Frustrating spins 3/2 and 7/2 on a centred tetrahedron

Sites 1, 2, 3, 4 have spin s = 7/2; site 5 has spin s = 3/2. H = Σ J Sᵢ·Sⱼ over 10 bonds:
J = 3 on 1–5, 3–5, 4–5
J = 2 on 1–2, 2–3, 2–4
J = x on 1–3, 1–4, 2–5, 3–4
As x rises from 0, bound the first point x* at which the ground state's total spin changes.

Bounds are rounded outwards (lower ones down, upper ones up), and the intercepts and slopes of the states' lines are rounded up. Percentages come from the printed bounds.

Write H = A + xB. For x ≤ 0, Lieb–Mattis applies to the sublattices {1,3,4} and {2,5}, of spins 3×7/2 = 21/2 and 7/2 + 3/2 = 5, so S = 11/2. Let E be the lowest energy with S = 11/2, and F that of the other 15 sectors. Certified diagonalization (<0.1 s) gives, at x = 0:
S | multiplets | energy ≥ | slope ⟨B⟩ ≤
3/2 | 98 | −86.251 | 6.001
5/2 | 132 | −97.751 | 13.501
7/2 | 154 | −109.251 | 22.001
9/2 | 164 | −120.751 | 31.501
11/2 | 162 | −132.251 | 42.001
13/2 | 148 | −118.223 | 41.744
15/2 | 126 | −101.987 | 41.437
17/2 | 100 | −83.511 | 41.075
The 8 sectors left out have energy ≥ −74.751.

Split B into solvable pieces, with S(…) summing spins:
  0.5 S(1,3,4)² ≥ 0.5×(1/2)×(3/2) = 0.375
  S₂·S₅ ≥ −(3/2)×(7/2 + 1) = −6.75
Subtract the squares' s(s+1) terms, 1.5×15.75 = 23.625. So B ≥ 0.375 − 6.75 − 23.625 = −30. By Weyl, F ≥ −120.751 − 30x while E's state at x = 0 gives E ≤ −132.249 + 42.001x, so x* ≥ 11.498/72.001 ≥ 0.159.

E and F are concave, so they lie above their chords and below their states' lines ⟨A⟩ + x⟨B⟩. The spin holds while one of E's lines is under F's chords, and has changed once one of F's lines is under E's chords. A coarse scan first finds the spin changed at x = 2, so start there.
x = 2: E ≥ −48.251 with line −132.249 + 42.001x, and F ≥ −75.751 (S = 1/2) with line −74.749 − 0.499x.
  −132.249 + 42.001x minus F's chord is −11.498 at 0 and 27.504 at 2, so x* ≥ 2×11.498/39.002 ≥ 0.58.
  S = 9/2's line from x = 0, −120.749 + 31.501x, minus E's chord is 11.502 at 0 and −9.496 at 2, so x* ≤ 2×11.502/20.998 ≤ 1.0956.
x = 0.8: E ≥ −98.651 with line −132.249 + 42.001x, and F ≥ −95.551 (S = 9/2) with line −120.749 + 31.501x.
  [0, 0.8] is safe: at worst, at 0.8, −98.648 < −95.551.
  −132.249 + 42.001x minus F's chord is −3.0972 at 0.8 and 27.504 at 2, so x* ≥ 0.8 + 1.2×3.0972/30.6012 ≥ 0.92.
x = 1.2: E ≥ −81.851 with line −132.249 + 42.001x, and F ≥ −82.951 (S = 9/2) with line −120.749 + 31.501x.
  −132.249 + 42.001x minus F's chord is −3.0972 at 0.8 and 1.1032 at 1.2, so x* ≥ 0.8 + 0.4×3.0972/4.2004 ≥ 1.0949.

So 1.0949 ≤ x* ≤ 1.0956. The width is 0.064% of the lower end, and Weyl's bound reached 15% of that end. To first order in x, S = 9/2 would cross at (−120.751 + 132.251)/(42.001 − 31.501) ≈ 1.10. Classical spins start to cant near 1.10. Further diagonalization finds a ground state with S = 9/2 at x = 1.1; S = 1/2 at x = 2; S = 1/2 or 3/2 (tied to rounding) at x = 3; S = 3/2 at x = 4, 6, 10 and 20.